Building Bazley's bound for ¹A′, ³A′ and ³A″ in He₂H³⁺ (isosceles triangle with apex angle 150°, R = 1.25 bohr)

Two electrons move in the continuum around fixed nuclei: He(1) and H are each a distance R from He(2), at an angle of 150°, where R = 1.25. In atomic units Ĥ = h₁ + h₂ + 1/r₁₂, with h = −∇²/2 − 2/r_He(1) − 2/r_He(2) − 1/r_H. Energies omit the nuclear repulsion, 2/1.25 + 4/1.25 + 2/2.415 ≈ 5.628. The point group is Cs, with He(1) at (0.97, 0, 0), He(2) at (−0.27, −0.16, 0) and H at (−1.42, 0.32, 0). In each of the sectors ¹A′ (totally symmetric), ³A′ and ³A″ (transforming like z), the levels are E₀ ≤ E₁ ≤ …, with each multiplet counted once. Which configurations carry the lower bound on E₀?

Bounds are rounded outwards (lower ones down, upper ones up). Gaps and percentages come from the printed numbers.

The states of h below −0.59 are counted by the eigenvalues above 1 of its Birman–Schwinger kernel. Expanding that in 1950 Sturmians, with a bound on the rest, shows that eigenvalue number 31 is at most 0.968, so there are only 30: 20×a′ + 10×a″. Gaussian orbitals |i⟩ approximate those, and 5×a′ + 2×a″ more, marked °, allow for correlation. Bounds on their residuals prove h ≥ Σ eᵢ|i⟩⟨i| − 0.59(1 − P), where P projects on all 37. These are the main ones used below, with their radius about the centre of charge, their mean inverse distance from each kind of centre (which shows where they sit) and their e:

orbital | √⟨r²⟩ | ⟨1/r_He(1)⟩ | ⟨1/r_He(2)⟩ | ⟨1/r_H⟩ | e
1a′ | 0.885 | 1.28 | 1.74 | 0.66 | −4.596
2a′ | 1.21 | 1.61 | 1.21 | 0.69 | −3.427
3a′ | 1.66 | 0.61 | 0.88 | 0.97 | −2.263
1a″ | 1.62 | 0.69 | 0.78 | 0.53 | −2.126
4a′ | 1.8 | 0.63 | 0.80 | 0.74 | −2.007
5a′ | 2.2 | 0.65 | 0.54 | 0.52 | −1.609
2a″ | 2.3 | 0.53 | 0.52 | 0.51 | −1.376
7a′ | 2.8 | 0.56 | 0.50 | 0.38 | −1.355
4a″ | 3.4 | 0.37 | 0.41 | 0.33 | −1.083
10a′ | 3.9 | 0.32 | 0.41 | 0.39 | −1.008
10a″ | 5.9 | 0.23 | 0.25 | 0.21 | −0.650
22a′° | 2.5 | 0.95 | 1.01 | 0.72 | −0.316
12a″° | 2.9 | 0.67 | 0.98 | 0.50 | −0.103
25a′° | 2.9 | 0.57 | 1.70 | 0.83 | 0.015

Without repulsion a configuration has its bare energy, the sum of its e. A state with an electron outside P is only known to lie above −4.596 − 0.59 = −5.186, a ceiling on every bound from these orbitals. Bazley's projection restores part of the repulsion: by Cauchy–Schwarz, 1/r₁₂ is at least the operator that is (Q r₁₂ Q)⁻¹ on a set Q of configurations and 0 elsewhere, so that replacement lowers every level. A bound is set either by an eigenvalue of the matrix inside Q or by something left outside. Q starts from the lowest configuration. Each later step adds the lowest one outside if that holds the bound down, and otherwise the one that gains most at that step. The first few give a certificate: with their bare energies D on a diagonal and a rounded matrix M ≥ Q r₁₂ Q, completing squares in D + M⁻¹ − x leaves as many negative ones as there are eigenvalues below x. That is done with the exact M⁻¹ and shown rounded, without terms under 0.0005, and rounding M and x can leave it a little below the table's row for the same configurations. The conclusions use each table's last row, and not these short certificates.

¹A′ has 25·26/2 (a′⊗a′) + 12·13/2 (a″⊗a″) = 403 configurations. From above, 256 correlated Gaussians give −8.1083, which leaves 1.0837 to recover from bare (1a′)².

added to Q | its bare energy | bound set by | E₀ ≥ | recovered
(1a′)² | −4.596 − 4.596 = −9.192 | Q's matrix | −8.297 | 82.6%
(2a′)² | −3.427 − 3.427 = −6.854 | Q's matrix | −8.266 | 85.4%
1a′ 4a′ | −4.596 − 2.007 = −6.603 | Q's matrix | −8.253 | 86.6%
1a′ 3a′ | −4.596 − 2.263 = −6.859 | Q's matrix | −8.245 | 87.4%
1a′ 5a′ | −4.596 − 1.609 = −6.205 | Q's matrix | −8.239 | 87.9%
1a′ 25a′° | −4.596 + 0.015 = −4.581 | Q's matrix | −8.233 | 88.5%
1a′ 10a′ | −4.596 − 1.008 = −5.604 | Q's matrix | −8.227 | 89.0%
all 403 |  | Q's matrix | −8.166 | 94.7%

For the first three, with x = −8.254:

rows of M | rows of M⁻¹, to four decimals | diagonal of D + M⁻¹ − x
1.117  −0.285  −0.214 | 0.9571  0.1734  0.0919 | 0.0191
−0.285  1.462  0.209 | 0.1734  0.7267  −0.0625 | 2.1267
−0.214  0.209  1.835 | 0.0919  −0.0625  0.5628 | 2.2138

The quadratic form is about 2.214(v₃ + 0.041v₁ − 0.028v₂)² + 2.125(v₂ + 0.083v₁)² + 0.0007v₁². Outside Q nothing is below 1a′ 2a′ at −8.023, so E₀ ≥ −8.254, against the table's −8.253.

³A′ has 25·24/2 (a′⊗a′) + 12·11/2 (a″⊗a″) = 366 configurations. From above, 256 correlated Gaussians give −7.3302, which leaves 0.6928 to recover from bare 1a′ 2a′.

added to Q | its bare energy | bound set by | E₀ ≥ | recovered
1a′ 2a′ | −4.596 − 3.427 = −8.023 | Q's matrix | −7.406 | 89.1%
2a′ 4a′ | −3.427 − 2.007 = −5.434 | Q's matrix | −7.395 | 90.6%
2a′ 3a′ | −3.427 − 2.263 = −5.690 | Q's matrix | −7.389 | 91.5%
1a′ 7a′ | −4.596 − 1.355 = −5.951 | Q's matrix | −7.385 | 92.1%
2a′ 22a′° | −3.427 − 0.316 = −3.743 | Q's matrix | −7.382 | 92.5%
2a′ 10a′ | −3.427 − 1.008 = −4.435 | Q's matrix | −7.380 | 92.8%
2a′ 25a′° | −3.427 + 0.015 = −3.412 | Q's matrix | −7.378 | 93.1%
all 366 |  | Q's matrix | −7.351 | 97.0%

For the first three, with x = −7.39:

rows of M | rows of M⁻¹, to four decimals | diagonal of D + M⁻¹ − x
1.621  −0.273  0.227 | 0.6379  0.0734  −0.0615 | 0.0049
−0.273  2.174  −0.237 | 0.0734  0.4742  0.0462 | 2.4302
0.227  −0.237  2.070 | −0.0615  0.0462  0.4951 | 2.1951

The quadratic form is about 2.430(v₂ + 0.030v₁ + 0.019v₃)² + 2.194(v₃ − 0.029v₁)² + 0.0009v₁². Outside Q nothing is below 1a′ 3a′ at −6.859, so E₀ ≥ −7.39, against the table's −7.389.

³A″ has 25·12 (a′⊗a″) = 300 configurations. From above, 256 correlated Gaussians give −6.1000, which leaves 0.6220 to recover from bare 1a′ 1a″.

added to Q | its bare energy | bound set by | E₀ ≥ | recovered
1a′ 1a″ | −4.596 − 2.126 = −6.722 | Q's matrix | −6.165 | 89.5%
1a′ 4a″ | −4.596 − 1.083 = −5.679 | Q's matrix | −6.155 | 91.2%
2a′ 2a″ | −3.427 − 1.376 = −4.803 | Q's matrix | −6.151 | 91.8%
1a″ 5a′ | −2.126 − 1.609 = −3.735 | Q's matrix | −6.147 | 92.4%
1a′ 12a″° | −4.596 − 0.103 = −4.699 | Q's matrix | −6.143 | 93.1%
1a′ 10a″ | −4.596 − 0.650 = −5.246 | Q's matrix | −6.138 | 93.9%
1a″ 4a′ | −2.126 − 2.007 = −4.133 | Q's matrix | −6.136 | 94.2%
all 300 |  | Q's matrix | −6.116 | 97.4%

For the first three, with x = −6.151:

rows of M | rows of M⁻¹, to four decimals | diagonal of D + M⁻¹ − x
1.795  −0.413  −0.224 | 0.5792  0.0700  0.0478 | 0.0082
−0.413  3.321  0.139 | 0.0700  0.3103  −0.0109 | 0.7823
−0.224  0.139  2.511 | 0.0478  −0.0109  0.4031 | 1.7511

The quadratic form is about 1.751(v₃ + 0.027v₁ − 0.006v₂)² + 0.782(v₂ + 0.090v₁)² + 0.0006v₁². Outside Q nothing is below 1a′ 2a″ at −5.972, so E₀ ≥ −6.151.

Taking out of the full Q every configuration with an orbital of one symmetry lowers the bounds by:

orbitals | ¹A′ | ³A′ | ³A″
a′ | 1.026 (to bare (1a′)²) | 0.672 (to bare 1a′ 2a′) | 0.606 (to bare 1a′ 1a″)
a″ | 0.013 | 0.002 | 0.606 (to bare 1a′ 1a″)

The full bounds took 32 s. In the vector that attains each (uncertified), the slack comes from the projected repulsion and from replacing h by e. Those two parts reach from the unrounded bound up to that vector's own true energy, and so need not add up to the gap to the Gaussians' upper bound. That gap is also given relative to the ionization energy (the ion's ground energy, from a separate trial function, less this level's upper bound: −4.592 + 8.108 = 3.516 for ¹A′, −4.592 + 7.330 = 2.738 for ³A′, −4.592 + 6.100 = 1.508 for ³A″).

sector | leading weights | true − projected repulsion | ⟨h₁ + h₂⟩ − bare | gap
¹A′ | (1a′)² 0.975, (2a′)² 0.010, 1a′ 4a′ 0.0040 | 1.0190 − 0.9607 = 0.0583 | 0.0095 | 0.0577 (1.6%)
³A′ | 1a′ 2a′ 0.993, 2a′ 4a′ 0.0014, 2a′ 3a′ 0.0012 | 0.6664 − 0.6552 = 0.0112 | 0.0107 | 0.0208 (0.76%)
³A″ | 1a′ 1a″ 0.978, 1a′ 4a″ 0.015, 1a′ 12a″° 0.0013 | 0.5893 − 0.5776 = 0.0117 | 0.0065 | 0.0160 (1.1%)